The monomer–dimer gas on the bow-tie lattice

The infinite bow-tie lattice has sites A and B in each cell (r₁,r₂). The bonds are A–A(1,0), A–B, A–B(−1,0), A–B(0,−1), A–B(−1,−1) and their translates, where a bare letter means cell 0. Dimers cover bonds, no two sharing a site, with activity z = 1. Bound the pressure p = lim (ln Z)/N per site.

Bounds are rounded outwards (lower ones down, upper ones up). Gaps and percentages come from the printed numbers.

By Heilmann–Lieb the matching polynomial's roots are real, with squares x ≤ 4(6 − 1) = 20. So p is the mean of g(x) = ½ ln(1 + x), whose derivatives alternate in sign. By Godsil, ⟨xᵏ⟩ counts closed walks of length 2k on the tree of self-avoiding paths.

From A, the paths of 1, 2, … steps number 6, 22, 86, 318, 1170, and the closed walks of 2, 4, … steps 6, 6² + 2×5 + 4×3 = 58, 6³ + 2×6×22 + 2×5² + 4×3² + 86 = 652, then 7898 and 100068.
From B, the paths of 1, 2, … steps number 4, 20, 72, 272, 1008, and the closed walks of 2, 4, … steps 4, 4² + 4×5 = 36, 4³ + 2×4×20 + 4×5² + 72 = 396, then 4756 and 60012.
With two rings of 3 bonds per cell, the mean first departs from that on the tree of all non-reversing paths at k = 3: 530 − 6×2/2 = 524.

For k = 0, 1, …, the moments mₖ = ⟨xᵏ⟩ begin 1, 5, 47, 524, 6327, 80040, 1044128, 13920716. The means of (20 − x)xᵏ begin 15, 53, 416, 4153, 46500, 556672.

A Gauss, Radau or Lobatto rule replaces the spectrum by a few weighted nodes with the same moments up to order K, fixing none, one or both ends of x's range as nodes. The others are the roots of a polynomial that is orthogonal under the weight which vanishes at those ends. The rule integrates a Hermite interpolant of g, whose remainder has one sign, so rules with a node at 0 give lower bounds and the others upper bounds.
K = 1: Lobatto gives (3/4) g(0) + (1/4) g(20), so p ≥ 0.380.
   Gauss gives g(5), so p ≤ 0.896.
K = 2: Radau gives (22/47) g(0) + (25/47) g(47/5), so p ≥ 0.622.
   Radau gives (225/247) g(53/15) + (22/247) g(20) ≈ 0.68842 + 0.13559, so p ≤ 0.825.
K = 3: Lobatto gives 0.4124 g(0) + 0.5557 g(416/53) + 0.03191 g(20) ≈ 0 + 0.6058 + 0.0486, so p ≥ 0.654.
   Gauss, from the roots of 22x² − 289x + 411, gives 0.6585 g(1.623) + 0.3415 g(11.51) ≈ 0.3175 + 0.4314, so p ≤ 0.749.
K = 4: Radau, from the roots of 411x² − 7007x + 22793, gives 0.3104 g(0) + 0.4507 g(4.376) + 0.2389 g(12.67) ≈ 0 + 0.379 + 0.312, so p ≥ 0.691.
   Radau, from the roots of 3431x² − 40247x + 47053, gives 0.60725 g(1.317) + 0.38124 g(10.41) + 0.011513 g(20) ≈ 0.255 + 0.464 + 0.018, so p ≤ 0.737.
K = 5: Lobatto, from the roots of 47053x² − 736852x + 2096591, gives 0.2855 g(0) + 0.4340 g(3.737) + 0.27645 g(11.923) + 0.004099 g(20) ≈ 0 + 0.3375 + 0.3537 + 0.0062, so p ≥ 0.697.
   Gauss, from the roots of 7075x³ − 147741x² + 748642x − 506683, gives 0.4888 g(0.7975) + 0.3343 g(6.718) + 0.1769 g(13.37) ≈ 0.143 + 0.342 + 0.236, so p ≤ 0.721.
K = 6: Radau, from the roots of 506683x³ − 12507639x² + 86467900x − 143154361, gives 0.2317 g(0) + 0.3693 g(2.419) + 0.26225 g(8.4580) + 0.13677 g(13.808) ≈ 0 + 0.2270 + 0.2946 + 0.1843, so p ≥ 0.705.
   Radau, from the roots of 1329973x³ − 25985249x² + 119764260x − 70734671, gives 0.4598 g(0.6904) + 0.3312 g(5.993) + 0.2076 g(12.85) + 0.001434 g(20) ≈ 0.121 + 0.322 + 0.273 + 0.002, so p ≤ 0.718.

Gaps are relative to the last row's midpoint, p ≈ 0.711, and some odd K are skipped.
K | p ≥ | p ≤ | gap/p
6 | 0.705 | 0.718 | 1.8%
7 | 0.7073 | 0.7137 | 0.90%
8 | 0.7095 | 0.7130 | 0.49%
10 | 0.7105 | 0.7116 | 0.15%
12 | 0.71082 | 0.71114 | 0.045%
These rules and 12 exact moments took 1 s. The Mayer series begins 5/2 − 47/4 + 262/3 − 6327/8 ≈ −712.8, with growing terms. Over a range of z, K = 8 gives:
z | p ≥ | p ≤
1/4 | 0.338554 | 0.338599
1/2 | 0.50557 | 0.50611
1 | 0.7095 | 0.7130
2 | 0.943 | 0.957
4 | 1.197 | 1.232
10 | 1.552 | 1.636

The covered share of the sites is ρ = ⟨zx/(1 + zx)⟩. Its derivatives in x alternate too, and the rules without the top node are Padé approximants. These are the first few.
ρ ≤ 5z/(1 + 5z) ≤ 0.8334
ρ ≥ 25z/(5 + 47z) ≥ 0.4807
ρ ≤ (110z + 411z²)/(22 + 289z + 411z²) ≤ 0.7217
ρ ≥ (2055z + 15718z²)/(411 + 7007z + 22793z²) ≥ 0.5882
ρ ≤ (35375z + 406180z² + 506683z³)/(7075 + 147741z + 748642z² + 506683z³) ≤ 0.6725
K = 12 gives 0.6411 ≤ ρ ≤ 0.6433. The Bethe approximation, which ignores rings, gives p ≈ 0.7126, and that lies 0.21% of p above the upper bound.